Magnetization curves of an Ising model on the hcp lattice, with J₁, J₁′ and J₂

The infinite hcp lattice consists of the integer points (x, y, z) with x − y ≡ 0 mod 3 for even z and x − y ≡ 1 mod 3 for odd z, with metric R² = x² + xy + y² + 2z². Each site has a spin σ = ±1, and H = Σ J σᵢσⱼ, counting each pair once, with couplings labelled by symmetry class.

class | R² | example | pairs per site
1 | 3 | (0,0,0) to (1,1,0), Δz = 0 | 3
1′ | 3 | (0,0,0) to (1,0,1), Δz = ±1 | 3
2 | 6 | (0,0,0) to (0,2,1) | 3

Bound the least energy per site E₀ at each magnetization M from 0 to 1, for (J₁, J₁′, J₂) = (6, 5, −1), (4, 3, 1), (10, 3, 2), (3, 2, 1), (4, 4, 3), (12, −10, 11) and (10, 1, 6).

With spatial averages M = ⟨σ⟩ and C = ⟨σᵢσⱼ⟩, the energy per site is E = 3J₁C₁ + 3J₁′C₁′ + 3J₂C₂. An inequality that holds in every state of a small cluster can be averaged over all the cluster's symmetry images. That makes it a linear constraint on these moments in any configuration, periodic or not. Below, a, b, c, … are the values on a cluster's sites, in order, and brackets give the classes of their pairs. Coexisting domains of two structures attain the chord between their points (M, E). Kanamori's method proves a chord to be E₀ by writing E minus the chord as a sum of nonnegative terms.

For (6, 5, −1), E = 18C₁ + 15C₁′ − 3C₂. A search of periodic cells suggests these structures, with moments (M, C₁, C₁′, C₂):
I: σ = −1 only where x + y ≡ 0 mod 2 (4-site cell, B19 order); (0, −1/3, −1/3, 1); E = −14
II: σ = −1 only at (0,0,0), (0,2,1), with periods (0,0,2), (2,2,0), (−2,4,0) (8-site cell, D0₁₉ order); (1/2, 0, 0, 1); E = −3
III: σ = +1 everywhere; (1, 1, 1, 1); E = 30

On the right triangle a (0,0,0), b (1,1,0), c (0,2,1) [ab in class 1; bc in 1′; ac in 2], ⟨(a+b−c)²⟩ = 3 + 2C₁ − 2C₁′ − 2C₂ ≥ 1, as the sum is odd, so L₁ = 1 + C₁ − C₁′ − C₂ ≥ 0.
On the regular tetrahedron a (2,−1,0), b (0,0,0), c (1,1,0), d (1,0,1) [ab, ac, bc in 1; ad, bd, cd in 1′], ⟨(a+b+c+d−1)²⟩ = 5 − 8M + 6C₁ + 6C₁′ ≥ 1, so L₂ = 2 − 4M + 3C₁ + 3C₁′ ≥ 0.
Chord I–II is exact, as E − (22M − 14) = (3/2)L₁ + (11/2)L₂ + (3/2)(1 − C₂) ≥ 0.
On (0,0,0), (1,0,1) [in class 1′], L₃ = ⟨(1−a)(1−b)⟩ = 1 − 2M + C₁′ ≥ 0.
On (0,0,0), (1,1,0) [in class 1], L₄ = ⟨(1−a)(1−b)⟩ = 1 − 2M + C₁ ≥ 0.
Chord II–III is exact, as E − (66M − 36) = 3L₁ + 18L₃ + 15L₄ ≥ 0.

So in a field, with energy E − hM, M = 0 for 0 < h < 22, M = 1/2 for 22 < h < 66 and M = 1 for h > 66. A linear program at fixed M also bounds E₀, starting from the range that the one-site moment leaves each term alone (Fréchet's inequalities). The table gives its bound at the M of I and II as larger clusters are admitted, and the worst gap there, relative to the 14 by which I beats a random arrangement with the same M, which has E = 0.

M | 0 | 1/2 | gap
each term alone (Fréchet) | −36 | −3 | 157%
plus L on ≤ 3 sites | −36 | −3 | 157%
plus L on ≤ 4 sites | −14 | −3 | 0

For (4, 3, 1), E = 12C₁ + 9C₁′ + 3C₂. The candidates are:
IV: σ = −1 only where y + 2z ≡ 0, 1 mod 4 (8-site cell); (0, −1/3, −1/3, 1/3); E = −6
V: σ = −1 only where y ≡ 0 mod 3 (6-site cell); (1/3, −1/3, 1/9, 1/9); E = −8/3
VI: σ = −1 only where y + 2z ≡ 0 mod 4 (8-site cell); (1/2, 0, 0, 2/3); E = 2
VII: σ = −1 only where 2x + 3z ≡ 0 mod 6 (6-site cell); (2/3, 1/3, 1/3, 1/3); E = 8
III: M = 1, E = 24

On (0,0,0), (1,1,0), (−1,2,0) [all pairs in class 1], (a+b+c)² ≥ 1 gives L₅ = 1 + 3C₁ ≥ 0.
On the regular octahedron a (0,0,0), b (1,1,0), c (−1,2,0), d (1,0,1), e (−1,1,1), f (0,2,1) [ab, ac, bc, de, df, ef in 1; ad, ae, bd, bf, ce, cf in 1′; af, be, cd in 2], ⟨(a+b+c+d+e+f−1)²⟩ = 7 − 12M + 12C₁ + 12C₁′ + 6C₂ ≥ 1, so L₆ = 1 − 2M + 2C₁ + 2C₁′ + C₂ ≥ 0.
Chord IV–V is exact, as E − (10M − 6) = L₂ + L₅ + 3L₆ ≥ 0.
On the sites of L₆, ⟨(a+b+c+d+e+f−3)²⟩ = 15 − 36M + 12C₁ + 12C₁′ + 6C₂ ≥ 1, so L₇ = 7 − 18M + 6C₁ + 6C₁′ + 3C₂ ≥ 0.
Chord V–VI is exact, as E − (28M − 12) = L₂ + 3L₄ + L₇ ≥ 0.
Chord VI–VII is exact, as E − (36M − 16) = 3L₃ + 6L₄ + L₇ ≥ 0.
On (0,0,0), (0,2,1) [in class 2], L₈ = ⟨(1−a)(1−b)⟩ = 1 − 2M + C₂ ≥ 0.
Chord VII–III is exact, as E − (48M − 24) = 9L₃ + 12L₄ + 3L₈ ≥ 0.
So M = 0 for 0 < h < 10, M = 1/3 for 10 < h < 28, M = 1/2 for 28 < h < 36, M = 2/3 for 36 < h < 48 and M = 1 for h > 48. At M = 0 the linear program's bound, with Fréchet's inequalities always kept, drops from −6 to −7 without L₂, −7 without L₅ and −10 without L₆. No other single L matters there.

For (10, 3, 2), E = 30C₁ + 9C₁′ + 6C₂. The candidates are:
VIII: σ = −1 only where x + y + z ≡ 0 mod 2 (4-site cell); (0, −1/3, 1/3, −1); E = −13
V: M = 1/3, E = −25/3
IX: σ = −1 only at (0,0,0), (1,3,1), with periods (0,0,2), (2,2,0), (−2,4,0) (8-site cell); (1/2, 0, 1/3, 0); E = 3
VII: M = 2/3, E = 15
III: M = 1, E = 45

On the sites of L₂, ⟨(a+b+c−d−1)²⟩ = 5 − 4M + 6C₁ − 6C₁′ ≥ 1, so L₉ = 2 − 2M + 3C₁ − 3C₁′ ≥ 0.
Chord VIII–V is exact, as E − (14M − 13) = 5L₅ + 6L₆ + L₉ ≥ 0.
Chord V–IX is exact, as E − (68M − 31) = 15L₄ + 2L₇ + L₉ ≥ 0.
Chord IX–VII is exact, as E − (72M − 33) = 21L₄ + (3/2)L₇ + (3/2)L₈ ≥ 0.
Chord VII–III is exact, as E − (90M − 45) = 9L₃ + 30L₄ + 6L₈ ≥ 0.
So M = 0 for 0 < h < 14, M = 1/3 for 14 < h < 68, M = 1/2 for 68 < h < 72, M = 2/3 for 72 < h < 90 and M = 1 for h > 90. At M = 1/3 the linear program's bound drops from −25/3 to −9 without L₉. No other single L matters there.

For (3, 2, 1), E = 9C₁ + 6C₁′ + 3C₂. The candidates are:
VIII: M = 0, E = −4
V: M = 1/3, E = −2
VII: M = 2/3, E = 6
III: M = 1, E = 18

Chord VIII–V is exact, as E − (6M − 4) = L₅ + 3L₆ ≥ 0.
Chord V–VII is exact, as E − (24M − 10) = 3L₄ + L₇ ≥ 0.
Chord VII–III is exact, as E − (36M − 18) = 6L₃ + 9L₄ + 3L₈ ≥ 0.
So M = 0 for 0 < h < 6, M = 1/3 for 6 < h < 24, M = 2/3 for 24 < h < 36 and M = 1 for h > 36. At M = 0 the linear program's bound drops from −4 to −5 without L₅ and −8 without L₆. No other single L matters there.

For (4, 4, 3), E = 12C₁ + 12C₁′ + 9C₂. The candidates are:
X: σ = −1 only where z ≡ 1 mod 2 (2-site cell); (0, 1, −1, −1); E = −9
XI: σ = −1 only where 2x + 3z ≡ 1, 3 mod 6 (6-site cell); (1/3, 1/3, −1/3, −1/3); E = −3
VII: M = 2/3, E = 11
III: M = 1, E = 33

Chord X–XI is exact, as E − (18M − 9) = 6L₆ + 3L₈ ≥ 0.
Chord XI–VII is exact, as E − (42M − 17) = 2L₇ + 3L₈ ≥ 0.
Chord VII–III is exact, as E − (66M − 33) = 12L₃ + 12L₄ + 9L₈ ≥ 0.
So M = 0 for 0 < h < 18, M = 1/3 for 18 < h < 42, M = 2/3 for 42 < h < 66 and M = 1 for h > 66. At M = 0 the linear program's bound drops from −9 to −17 without L₆. No other single L matters there.

For (12, −10, 11), E = 36C₁ − 30C₁′ + 33C₂. The candidates are:
VIII: M = 0, E = −55
IX: M = 1/2, E = −10
III: M = 1, E = 39

On a (2,−1,0), b (0,0,0), c (−2,1,0), d (1,1,0), e (−1,2,0), f (0,3,0), g (0,−1,1), k (1,0,1), l (−1,1,1), m (2,1,1), o (0,2,1), p (−2,3,1), add these lines, whose means follow the arrows:
  −(a + c + f + g + m + p) − 2(b + d + e + k + l + o) → −18M
  ab + ad + bc + bd + be + ce + de + df + ef + gk + gl + kl + km + ko + lo + lp + mo + op → 18C₁
  −(ak + bg + bk + bl + cl + dk + dm + do + el + eo + ep + fo) → −12C₁′
  bo + dl + ek → 3C₂
Over 2¹² states the least sum is −13, so L₁₀ = 13 − 18M + 18C₁ − 12C₁′ + 3C₂ ≥ 0.
Chord VIII–IX is exact, as E − (90M − 55) = 30L₈ + 6L₉ + L₁₀ ≥ 0.
Chord IX–III is exact, as E − (98M − 59) = 6L₄ + 33L₈ + 10L₉ ≥ 0.
So M = 0 for 0 < h < 90, M = 1/2 for 90 < h < 98 and M = 1 for h > 98. At M = 0 the linear program's bound drops from −55 to −59 without L₉. No other single L matters there.

For (10, 1, 6), E = 30C₁ + 3C₁′ + 18C₂. The candidates are:
VIII: M = 0, E = −27
XII: σ = −1 only where x + y + 3z ≡ 0, 2 mod 6 (12-site cell); (1/3, −1/9, 1/9, −1/3); E = −9
IX: M = 1/2, E = 1
VII: M = 2/3, E = 17
III: M = 1, E = 51

On a (2,−1,0), b (0,0,0), c (3,0,0), d (1,1,0), e (−1,2,0), f (2,2,0), g (0,3,0), k (1,0,1), l (2,1,1), m (0,2,1), add:
  −2(a + b + c + d + e + f + g + k + l + m) → −20M
  ab + ac + ad + bd + be + cd + cf + de + df + dg + eg + fg + kl + km + lm → 15C₁
  al + bm + ck + ek + fm + gl → 6C₂
Over 2¹⁰ states the least sum is −11, so L₁₁ = 11 − 20M + 15C₁ + 6C₂ ≥ 0.
On a (2,−1,0), b (0,0,0), c (3,0,0), d (1,1,0), e (−1,2,0), f (2,2,0), g (0,3,0), k (1,0,1), l (−1,1,1), m (2,1,1), o (0,2,1), add:
  −2(a + c + f + g + m) − 3(b + d + e + k + l + o) → −28M
  ab + ac + ad + bd + be + cd + cf + de + df + dg + eg + fg + kl + km + ko + lo + mo → 17C₁
  bl + el → 2C₁′
  am + bo + ck + dl + ek + fo + gm → 7C₂
Over 2¹¹ states the least sum is −14, so L₁₂ = 14 − 28M + 17C₁ + 2C₁′ + 7C₂ ≥ 0.
On a (2,−1,0), b (0,0,0), c (3,0,0), d (1,1,0), e (−1,2,0), f (2,2,0), g (0,3,0), k (3,−1,1), l (1,0,1), m (−1,1,1), o (2,1,1), p (0,2,1), r (1,3,1), add:
  −2(k + m + r) − 5(a + b + c + e + f + g) − 6d − 14(l + o + p) → −84M
  6(lo + lp + op) + 2(ab + ac + ad + bd + be + cd + cf + de + df + dg + eg + fg + kl + ko + lm + mp + or + pr) → 54C₁
  2(dl + do + dp) + al + bl + co + ep + fo + gp → 12C₁′
  4(ao + bp + cl + el + fp + go) → 24C₂
  ap + bo + cp + eo + fl + gl − (am + bk + cr + er + fk + gm) → 0, in a further class 4, with R² = 9
Over 2¹³ states the least sum is −42, so L₁₃ = 7 − 14M + 9C₁ + 2C₁′ + 4C₂ ≥ 0.
Chord VIII–XII is not proved: E − (54M − 393/14) = (303/56)L₈ + (15/14)L₁₁ + (3/56)L₁₂ + (81/56)L₁₃ ≥ 0 falls 15/14 short.
On a (1,0,−1), b (−1,1,−1), c (2,1,−1), d (0,2,−1), e (2,−1,0), f (0,0,0), g (3,0,0), k (−2,1,0), l (1,1,0), m (−1,2,0), o (2,2,0), p (0,3,0), r (1,0,1), s (−1,1,1), t (2,1,1), u (0,2,1), add:
  −2(b + c + k + s + t) − 3(a + d + r + u) − 4(e + g + o + p) − 6(f + l + m) → −56M
  2(ef + eg + el + fk + fl + fm + gl + go + km + lm + lo + lp + mp + op) + ab + ac + ad + bd + cd + rs + rt + ru + su + tu → 38C₁
  −(bk + ks) → −2C₁′
  ag + am + bl + ce + cp + df + do + et + fu + gr + ls + mr + ou + pt → 14C₂
Over 2¹⁶ states the least sum is −30, so L₁₄ = 15 − 28M + 19C₁ − C₁′ + 7C₂ ≥ 0.
Chord XII–IX is not proved: E − (60M − 2871/95) = (546/95)L₈ + (12/95)L₁₁ + (147/95)L₁₂ + (9/95)L₁₄ ≥ 0 falls 116/95 short, at moments (7/19, −13/95, 23/95, −5/19) for which no structure was found.
Chord IX–VII is exact, as E − (96M − 47) = 27L₄ + (1/2)L₇ + (33/2)L₈ ≥ 0.
Chord VII–III is exact, as E − (102M − 51) = 3L₃ + 30L₄ + 18L₈ ≥ 0.
So M = 2/3 for 96 < h < 102 and M = 1 for h > 102. This leaves out the structures next to an unproved chord. At M = 0 the linear program's bound drops from −27 to −28 without L₆. No other single L matters there.

The searches whose results were kept took 2 s.